Spectral gap of a quantum graph with 13 vertices and 19 wires

The wires are AB, AC, AI, BD, HJ of length 1; BC, CD, DE, FH, GJ, IL, KL of length 2; DK, EF, EG, FM, GI, HK, JL of length 3. The Hamiltonian is −d²/dx², with ψ continuous and outgoing slopes that add up to zero at each vertex, so λ₁ = 0. Bound the gap λ₂. Does deleting a wire raise it or lower it?

Bounds are rounded outwards (lower ones down, upper ones up). Percentages and ratios come from the printed bounds.

Cutting FM disconnects the graph, so rearrangement compares it only with an interval of the same length 40 (Nicaise): λ₂ ≥ π²/1600 ≥ 0.00616.

From above, take ψ linear on each wire, with A = −4, B = −4, C = −4, D = −3, E = 1, F = 7, G = 0, H = 3, I = −3, J = 1, K = −1, L = −2, M = 11.

wire | ℓ | ∫ψ′² | ∫ψ | ∫ψ²
AB | 1 | 0 | −4 | 16
AC | 1 | 0 | −4 | 16
AI | 1 | 1 | −7/2 | 37/3
BC | 2 | 0 | −8 | 32
BD | 1 | 1 | −7/2 | 37/3
CD | 2 | 1/2 | −7 | 74/3
DE | 2 | 8 | −2 | 14/3
DK | 3 | 4/3 | −6 | 13
EF | 3 | 12 | 12 | 57
EG | 3 | 1/3 | 3/2 | 1
FH | 2 | 8 | 10 | 158/3
FM | 3 | 16/3 | 27 | 247
GI | 3 | 3 | −9/2 | 9
GJ | 2 | 1/2 | 1 | 2/3
HJ | 1 | 4 | 2 | 13/3
HK | 3 | 16/3 | 3 | 7
IL | 2 | 1/2 | −5 | 38/3
JL | 3 | 3 | −3/2 | 3
KL | 2 | 1/2 | −3 | 14/3
all | 40 | 163/3 | 9/2 | 530

With its mean removed, λ₂ ≤ (163/3)/(530 − (9/2)²/40) = 26080/254157 ≤ 0.1027.

On all such functions, ∫ψ′² − 0.099∫ψ² has the diagonal (2.901, 2.368, 1.835, 2.069, 0.9027, 0.9027, 0.9027, 1.635, 1.635, 1.635, 0.9027, 1.102, 0.2343) and the off-diagonals −1.0165 for ℓ = 1, −0.533 for ℓ = 2 and −0.3828 for ℓ = 3. Of its pivots 2.90, 2.01, 1.09, 0.667, 0.477, 0.595, 0.437, 0.985, −3.86, 0.900, 1.07, 1.15, 0.0092, one is negative, so these functions' gap exceeds 0.099. The rest of a general ψ vanishes at the vertices, adds its energy without a cross term, and costs at least π²/9. By Cauchy–Schwarz, 1/λ₂ ≤ 1/0.099 + 9/π², so λ₂ ≥ 0.09080. Dividing the wires into equal elements, the same two arguments give:

length | nodes | lower | upper | width/upper | time
1 | 34 | 0.09568 | 0.09663 | 0.98% | 2 ms
1/2 | 74 | 0.09581 | 0.09605 | 0.25% | 5 ms
1/4 | 154 | 0.095846 | 0.095905 | 0.062% | 10 ms
1/8 | 314 | 0.095854 | 0.095869 | 0.016% | 70 ms

On a wire of length ℓ, a solution of energy k² is fixed by its end values, which allows an exact count. The number of levels below k² is Σ⌊kℓ/π⌋ plus the number of negative Gaussian pivots of the vertex matrix with diagonal Σ cot kℓ and off-diagonals −1/sin kℓ.

Here every kℓ is below π, so only the pivots count.

k | pivots, A to M | count
0.3096 | 9.38, 6.51, 3.52, 2.16, 1.53, 1.88, 1.32, 3.03, −14.3, 2.92, 3.41, 3.66, 7.1×10⁻⁵ | 1
0.30961 | 9.38, 6.51, 3.52, 2.16, 1.53, 1.88, 1.32, 3.03, −14.3, 2.92, 3.41, 3.66, −2.2×10⁻⁵ | 2

The count alone gives 0.0958521 ≤ λ₂ ≤ 0.0958584, and its lower bound is 16 times the first one. The elements' best lower bound is sharper, so in all 0.095854 ≤ λ₂ ≤ 0.0958584.

Deleting a wire removes both a connection and some length. The same count is repeated for each wire that lies on a loop.

deleted | trial ψ at its vertices | new λ₂ ≥ | new λ₂ ≤ | change of midpoint
EF | 1, 7 | 0.063937 | 0.063939 | −33%
DE | −3, 1 | 0.060861 | 0.060862 | −37%
FH | 7, 3 | 0.051674 | 0.051675 | −46%
HK | 3, −1 | 0.080638 | 0.080640 | −16%
GI | 0, −3 | 0.086811 | 0.086813 | −9.4%
JL | 1, −2 | 0.087469 | 0.087471 | −8.7%
DK | −3, −1 | 0.089873 | 0.089874 | −6.2%
HJ | 3, 1 | 0.072238 | 0.072239 | −25%
AI | −4, −3 | 0.071113 | 0.071114 | −26%
BD | −4, −3 | 0.092739 | 0.092740 | −3.3%
CD | −4, −3 | 0.098246 | 0.098247 | +2.5%
EG | 1, 0 | 0.093007 | 0.093008 | −3.0%
GJ | 0, 1 | 0.088176 | 0.088177 | −8.0%
IL | −3, −2 | 0.088487 | 0.088488 | −7.7%
KL | −1, −2 | 0.095737 | 0.095738 | −0.12%
AB | −4, −4 | 0.098424 | 0.098426 | +2.7%
AC | −4, −4 | 0.098357 | 0.098358 | +2.6%
BC | −4, −4 | 0.10115 | 0.10116 | +5.5%

Among these, the largest rise is 5.5%, for BC, and the largest fall is 46%, for FH.